Ising ladder of six spins with a uniform cavity mode

With Pauli matrices X, Y, Z, and no cut-off on the quanta, whose energy is the unit,
H = h + a†a + gV(a + a†), g = 0.2,
h = X₁ + X₂ + X₃ + X₄ + X₅ + X₆ + 0.25(Z₁Z₂ + Z₁Z₄ + Z₂Z₃ + Z₂Z₅ + Z₃Z₆ + Z₄Z₅ + Z₅Z₆),
V = Z₁ + Z₂ + Z₃ + Z₄ + Z₅ + Z₆.
Enclose the lowest energy E.

Bounds are rounded outwards (lower ones down, upper ones up). Gaps come from the printed numbers.

h has the lowest level −6.1127. With |A|² = A†A, dropping |a + gV|² leaves h − 0.04V² ≥ −6.311, where
V² = 6 + 2(Z₁Z₂ + Z₁Z₃ + Z₁Z₄ + Z₁Z₅ + Z₁Z₆ + Z₂Z₃ + Z₂Z₄ + Z₂Z₅ + Z₂Z₆ + Z₃Z₄ + Z₃Z₅ + Z₃Z₆ + Z₄Z₅ + Z₄Z₆ + Z₅Z₆).
The bound ignores the commutators
C = [h, V] = −2i(Y₁ + Y₂ + Y₃ + Y₄ + Y₅ + Y₆),
D = [V, C] = −4(X₁ + X₂ + X₃ + X₄ + X₅ + X₆),
C†C = 24 + 8(Y₁Y₂ + Y₁Y₃ + Y₁Y₄ + Y₁Y₅ + Y₁Y₆ + Y₂Y₃ + Y₂Y₄ + Y₂Y₅ + Y₂Y₆ + Y₃Y₄ + Y₃Y₅ + Y₃Y₆ + Y₄Y₅ + Y₄Y₆ + Y₅Y₆).

Eigenstates have ⟨[H, Va]⟩ = ⟨(C − V)a − gV²⟩ = 0. Adding cg times this and its adjoint turns the square into |a + g(1 − c)V − gcC|², and leaves h − g²[(1 + c²)V² − c(1 − c)D + c²C†C]. Its lowest level, a lower bound on E for any c, is at least −6.238 at c = 0.1, −6.219 at 0.15, −6.211 at 0.2, −6.214 at 0.25 and −6.228 at 0.3 (near the best of eleven values tried, 20 ms in all). For c = 0.2 the operator is
h − 0.0416V² + 0.0064D − 0.0016C†C = −0.288 + 0.9744(X₁ + X₂ + X₃ + X₄ + X₅ + X₆) − 0.0128(Y₁Y₂ + Y₁Y₃ + Y₁Y₄ + Y₁Y₅ + Y₁Y₆ + Y₂Y₃ + Y₂Y₄ + Y₂Y₅ + Y₂Y₆ + Y₃Y₄ + Y₃Y₅ + Y₃Y₆ + Y₄Y₅ + Y₄Y₆ + Y₅Y₆) + 0.1668(Z₁Z₂ + Z₁Z₄ + Z₂Z₃ + Z₂Z₅ + Z₃Z₆ + Z₄Z₅ + Z₅Z₆) − 0.0832(Z₁Z₃ + Z₁Z₅ + Z₁Z₆ + Z₂Z₄ + Z₂Z₆ + Z₃Z₄ + Z₃Z₅ + Z₄Z₆).

The adiabatic bound works with the coordinate q = (a + a†)/2 instead. The zero-point energy of an oscillator of frequency κ gives a†a ≥ (1 − κ²)q² − (1 − κ)/2, and what is left can be minimized at each q. The lowest level of h + 0.4qV is concave in q, so it lies above its chords, and its slope is at most 2.4 in size. At q = 0, ±0.2, …, ±1.4 it is at least −6.113, −6.125, −6.159, −6.216, −6.296, −6.398, −6.523, −6.669. With κ = 0.7 the worst piece is −3.309 − 2.4q + 0.51q² − 0.15, at q ≈ 2.353, so E ≥ −6.283. A finer and wider grid gives −6.203 at κ = 0.85, and a coherent state at q = 0 gives E ≤ −6.112.

Ritz gives −6.1644 with 1 quantum, −6.16879 with 2 and −6.1692404 with 4. From below, E ≥ x if every 64×64 pivot Fₙ = h + n − x − (n + 1)g²VFₙ₊₁⁻¹V is positive, where a completed square shows Fₙ ≥ n/2 for large n. With that and Ritz at 17 quanta, E is in [−6.1692435, −6.1692434] (0.1 s). Relative to the shift from h's level (≈ 0.0565) the gaps are 251% (square), 74% (commutator) and 60% (adiabatic).

uncertified means | h | V² | D | C†C
lowest level at c = 0 | −6.10 | 5.36 | 23.68 | 26.27
at c = 0.2 | −6.10 | 5.19 | 23.65 | 27.02
Ritz state, with ⟨a†a⟩ ≈ 0.022 | −6.07 | 4.95 | 23.44 | 29.87

As g varies, with the lower bounds on the left:
g | square | commutator (c) | adiabatic (κ) | E | coherent state
0.05 | −6.125 | −6.119 (0.2) | −6.118 (0.99) | [−6.116, −6.115] | −6.112
0.1 | −6.160 | −6.136 (0.2) | −6.133 (0.96) | [−6.126, −6.125] | −6.112
0.15 | −6.221 | −6.166 (0.2) | −6.163 (0.9) | [−6.144, −6.143] | −6.112
0.2 | −6.311 | −6.211 (0.2) | −6.203 (0.85) | [−6.170, −6.169] | −6.112
0.3 | −6.615 | −6.371 (0.25) | −6.315 (0.6) | [−6.262, −6.261] | −6.112
0.4 | −7.257 | −6.833 (0.25) | −6.765 (0.1) | [−6.552, −6.551] | −6.289